Cluster expansion of a lattice gas on the centred rectangular lattice: how to share the energy among clusters

The infinite centred rectangular lattice consists of the integer points (x, y) with x + y even, with metric R² = x² + 2y². Each site has an occupation n = 0 or 1, and H = Σ V nᵢnⱼ + Σ W nᵢnⱼnₖ + Σ Y nᵢnⱼnₖnₗ − Σ μ nᵢ, counting each pair once, with couplings labelled by symmetry class. W acts on every image of the triangle (0,0), (2,0), (1,1) (2 per site). Y acts on every image of the rhombus (1,−1), (0,0), (2,0), (1,1) (1 per site).

class | R² | example | pairs per site
1 | 3 | (0,0) to (1,1) | 2
2 | 4 | (0,0) to (2,0) | 1

Bound the ground-state energy per site, E₀, for (V₁, V₂, W, Y, μ) = (4, 2, 1, 1, 3), (6, 3, 1, −1, 17) and (5, 3, 1, 1, 19).

With spatial averages θ = ⟨n⟩, P = ⟨nᵢnⱼ⟩, T = ⟨nᵢnⱼnₖ⟩ and U = ⟨nᵢnⱼnₖnₗ⟩, the energy per site is E = 2V₁P₁ + V₂P₂ + 2WT + YU − μθ. If a cluster's energy ε averages to E over its symmetry images, then E₀ ≥ min ε. Equal shares divide each coefficient by the number of such terms in the cluster. Optimized shares, from a linear program, move weight between terms that are congruent under the lattice's symmetries. Consistent marginals also allow differences of congruent products that are not in H, which average to zero too. Every bound is checked exactly on all states. The clusters need not be nested, and a site's letter also stands for its value.

sites | cluster | terms in θ, P₁, P₂, T, U | states up to symmetry
4 | a (1,−1), b (0,0), c (2,0), d (1,1) | 4, 4, 1, 2, 1 | 9
5 | a (1,−1), b (−2,0), c (0,0), d (2,0), e (1,1) | 5, 4, 2, 2, 1 | 24
7 | a (0,0), b (2,0), c (−1,1), d (1,1), e (3,1), f (0,2), g (2,2) | 7, 8, 4, 6, 2 | 48
9 | a (1,−1), b (0,0), c (2,0), d (−1,1), e (1,1), f (3,1), g (0,2), k (2,2), l (1,3) | 9, 12, 4, 8, 4 | 168
12 | a (0,−2), b (2,−2), c (−1,−1), d (1,−1), e (3,−1), f (0,0), g (2,0), k (−1,1), l (1,1), m (3,1), o (0,2), p (2,2) | 12, 16, 7, 12, 5 | 1104

The 4-site cluster can be checked by hand. The table below lists its states up to symmetry, with their sums of the terms in θ, P₁, P₂, T, U, and their energies.
For (4, 2, 1, 1, 3), equal shares for (θ, P₁, P₂, T, U) are (−3/4, 2, 2, 1, 1), which gives ε₁ ≥ −3/2. Adding (1/4)(a + d) − (1/4)(b + c), which averages to 0, gives ε₁′ ≥ −1.
For (6, 3, 1, −1, 17), equal shares are (−17/4, 3, 3, 1, −1), which gives ε₂ ≥ −17/2. Adding (3/4)(a + d) − (3/4)(b + c), which averages to 0, gives ε₂′ ≥ −7.
For (5, 3, 1, 1, 19), equal shares are (−19/4, 5/2, 3, 1, 1), which gives ε₃ ≥ −19/2. Adding (11/12)(a + d) − (11/12)(b + c), which averages to 0, gives ε₃′ ≥ −25/3.

abcd | sums of its terms | 4ε₁ | 2ε₁′ | 4ε₂ | 2ε₂′ | 4ε₃ | 6ε₃′
0000 | 0, 0, 0, 0, 0 | 0 | 0 | 0 | 0 | 0 | 0
0001 | 1, 0, 0, 0, 0 | −3 | −1 | −17 | −7 | −19 | −23
0010 | 1, 0, 0, 0, 0 | −3 | −2 | −17 | −10 | −19 | −34
0011 | 2, 1, 0, 0, 0 | 2 | 1 | −22 | −11 | −28 | −42
0110 | 2, 0, 1, 0, 0 | 2 | 0 | −22 | −14 | −26 | −50
0111 | 3, 2, 1, 1, 0 | 19 | 9 | −11 | −7 | −21 | −37
1001 | 2, 0, 0, 0, 0 | −6 | −2 | −34 | −14 | −38 | −46
1011 | 3, 2, 0, 0, 0 | 7 | 4 | −27 | −12 | −37 | −50
1111 | 4, 4, 1, 2, 1 | 40 | 20 | −4 | −2 | −12 | −18

For (4, 2, 1, 1, 3), take particles only where x ≡ 0 mod 3 (3-site cell). Its moments (θ, P₁, P₂, T, U) are (1/3, 0, 0, 0, 0), so E₀ ≤ −1. The table gives a lowest state of each cluster under equal shares, and its lower bounds. Gaps, in brackets, are relative to the ordering energy (a uniformly random configuration’s energy minus this one’s), 21/16 + 1 = 37/16. Consistent marginals gain nothing over optimized shares on these clusters.

sites | lowest state | equal | optimized
4 | 1001 | −3/2 (22%) | −1
5 | 11001 | −9/5 (35%) | −1
7 | 0110001 | −9/7 (12%) | −1
9 | 100101001 | −4/3 (14%) | −1
12 | 011000110001 | −5/4 (11%) | −1

So E₀ = −1. On 4 sites equal shares pick 1001, which, averaged over the cluster's symmetries, gives ⟨b⟩ = 0 but ⟨a⟩ = 1, although these are congruent.

For (6, 3, 1, −1, 17), take particles only where x ≡ 0 mod 2 (2-site cell). Its moments are (1/2, 0, 1/2, 0, 0), so E₀ ≤ −7. Gaps, in brackets, are relative to the ordering energy, −73/16 + 7 = 39/16. Consistent marginals gain nothing over optimized shares on these clusters.

sites | lowest state | equal | optimized
4 | 1001 | −17/2 (62%) | −7
5 | 11001 | −51/5 (131%) | −7
7 | 1100011 | −115/14 (50%) | −7
9 | 100111001 | −143/18 (39%) | −7
12 | 110011000111 | −635/84 (23%) | −7

So E₀ = −7.

For (5, 3, 1, 1, 19), take vacancies only where x ≡ 0 mod 3 (3-site cell). Its moments are (2/3, 1/3, 1/3, 0, 0), so E₀ ≤ −25/3. Gaps, in brackets, are relative to the ordering energy, −95/16 + 25/3 = 115/48. Consistent marginals gain nothing over optimized shares on these clusters.

sites | lowest state | equal | optimized
4 | 1001 | −19/2 (49%) | −25/3
5 | 11001 | −57/5 (128%) | −25/3
7 | 1110111 | −137/14 (61%) | −25/3
9 | 101101011 | −28/3 (42%) | −25/3
12 | 111010110111 | −135/14 (55%) | −25/3

So E₀ = −25/3.

The linear programs for the two largest clusters took 0.09 s on 9 sites and 0.6 s on 12 sites.